Lattice gas on the breathing pyrochlore lattice, with V₁, V₂ and V₄′

The infinite breathing pyrochlore lattice has sites (0,0,0), (2,2,0), (2,0,2), (0,2,2), repeated with periods (5,5,0), (5,0,5) and (0,5,5), with metric R² = x² + y² + z². Each site has an occupation n = 0 or 1, and H = Σ V nᵢnⱼ, counting each pair once, with couplings labelled by symmetry class.

class | R² | example | pairs per site
1 | 8 | (0,0,0) to (2,2,0) | 3/2
2 | 18 | (−3,−3,0) to (0,0,0) | 3/2
4′ | 50 | (0,0,0) to (5,5,0) | 3

Bound the least energy per site E₀ at each density θ from 0 to 1/3, for (V₁, V₂, V₄′) = (10, 2, 1).

With spatial averages θ = ⟨n⟩ and P = ⟨nᵢnⱼ⟩, the energy per site is E = (3/2)V₁P₁ + (3/2)V₂P₂ + 3V₄′P₄′. An inequality that holds in every state of a small cluster can be averaged over all the cluster's symmetry images. That makes it a linear constraint on these moments in any configuration, periodic or not. Below, a, b, c, … are the values on a cluster's sites, in order, and brackets give the classes of their pairs. Coexisting domains of two structures attain the chord between their points (θ, E). Kanamori's method proves a chord to be E₀ by writing E minus the chord as a sum of nonnegative terms.

For (10, 2, 1), E = 15P₁ + 3P₂ + 3P₄′. A search of periodic cells suggests these structures, with moments (θ, P₁, P₂, P₄′):
I: the empty lattice; (0, 0, 0, 0); E = 0
II: particles only at (5,2,−3), (0,0,0), (−3,5,2), (2,−3,5), with periods (10,0,0), (0,10,0), (0,0,10) (16-site cell, space group P2₁3); (1/4, 0, 0, 0); E = 0
III: particles only at (7,0,−3), (5,2,−3), (0,0,0), (10,0,0), (−3,7,0), (5,−3,2), (2,0,2), (−3,2,5), (−3,0,7), with periods (10,5,−5), (10,−5,5), (5,10,5) (24-site cell, space group Cm); (3/8, 1/12, 1/12, 1/36); E = 19/12

Chord I–II is exact, as E = 15P₁ + 3P₂ + 3P₄′ ≥ 0.
On the regular tetrahedron a (0,−3,−3), b (−3,0,−3), c (−3,−3,0), d (0,0,0) [all pairs in class 2], the integer N = a+b+c+d has ⟨N⟩ = 4θ and ⟨N²⟩ = 4θ + 12P₂, so (N−1)(N−2) ≥ 0 gives L₁ = 1 − 4θ + 6P₂ ≥ 0.
On the regular tetrahedron a (0,0,0), b (2,2,0), c (2,0,2), d (0,2,2) [all pairs in class 1], N = a+b+c+d has ⟨N⟩ = 4θ and ⟨N²⟩ = 4θ + 12P₁, so (N−1)(N−2) ≥ 0 gives L₂ = 1 − 4θ + 6P₁ ≥ 0.
On a (−5,0,−5), b (−3,2,−5), c (0,−3,−3), d (−3,0,−3), e (−5,2,−3), f (−8,5,−3), g (−3,−3,0), k (0,0,0), l (−8,2,0), m (2,2,0), o (−5,5,0), p (−3,7,0), r (2,0,2), s (0,2,2), t (−3,5,2), u (−5,7,2), v (−3,2,5), w (0,5,5), add these lines, whose means follow the arrows:
  −2(b + g + l + m + p + v) − 10(a + c + d + e + f + k + o + r + s + t + u + w) → −132θ
  6(ad + ae + de + kr + ks + ot + ou + rs + tu) + 3(bd + be + km + ms + op + pt) → 72P₁
  6(cd + ck + dk + ef + eo + fo + st + sw + tw) + 3(dg + el + gk + lo + sv + tv) → 72P₂
  6(ak + ao + ce + cs + df + dr + eu + ft + kw + ow + rt + su) + bg + bl + gm + lp + mv + pv → 78P₄′
  4(ac + af + cr + fu + rw + uw) − (bk + bo + dl + dm + eg + ep + gs + kv + lt + mt + ov + ps) − 2(do + ds + ek + et + kt + os) → 0, in a further class 3, with R² = 38
  am + ap + br + bu + mu + pr − (as + at + du + er + ku + or) → 0, in a further class 7, with R² = 78
  cl + cv + fg + fv + gw + lw − (co + ct + dw + ew + fk + fs) → 0, in a further class 8, with R² = 98
Over 2¹⁸ states the least sum is −36, so L₃ = 6 − 22θ + 12P₁ + 12P₂ + 13P₄′ ≥ 0.
Chord II–III is not proved: E − ((38/3)θ − 29/9) = (5/18)L₁ + (41/18)L₂ + (1/9)L₃ + (14/9)P₄′ ≥ 0 falls 1/18 short, at moments (1/3, 1/18, 1/18, 0) for which no structure was found.

A linear program at fixed θ also bounds E₀, starting from the range that the one-site moment leaves each term alone (Fréchet's inequalities). At the θ of II these already give E₀ ≥ 0, which it attains. The L add nothing there.

The searches whose results were kept took 0.8 s.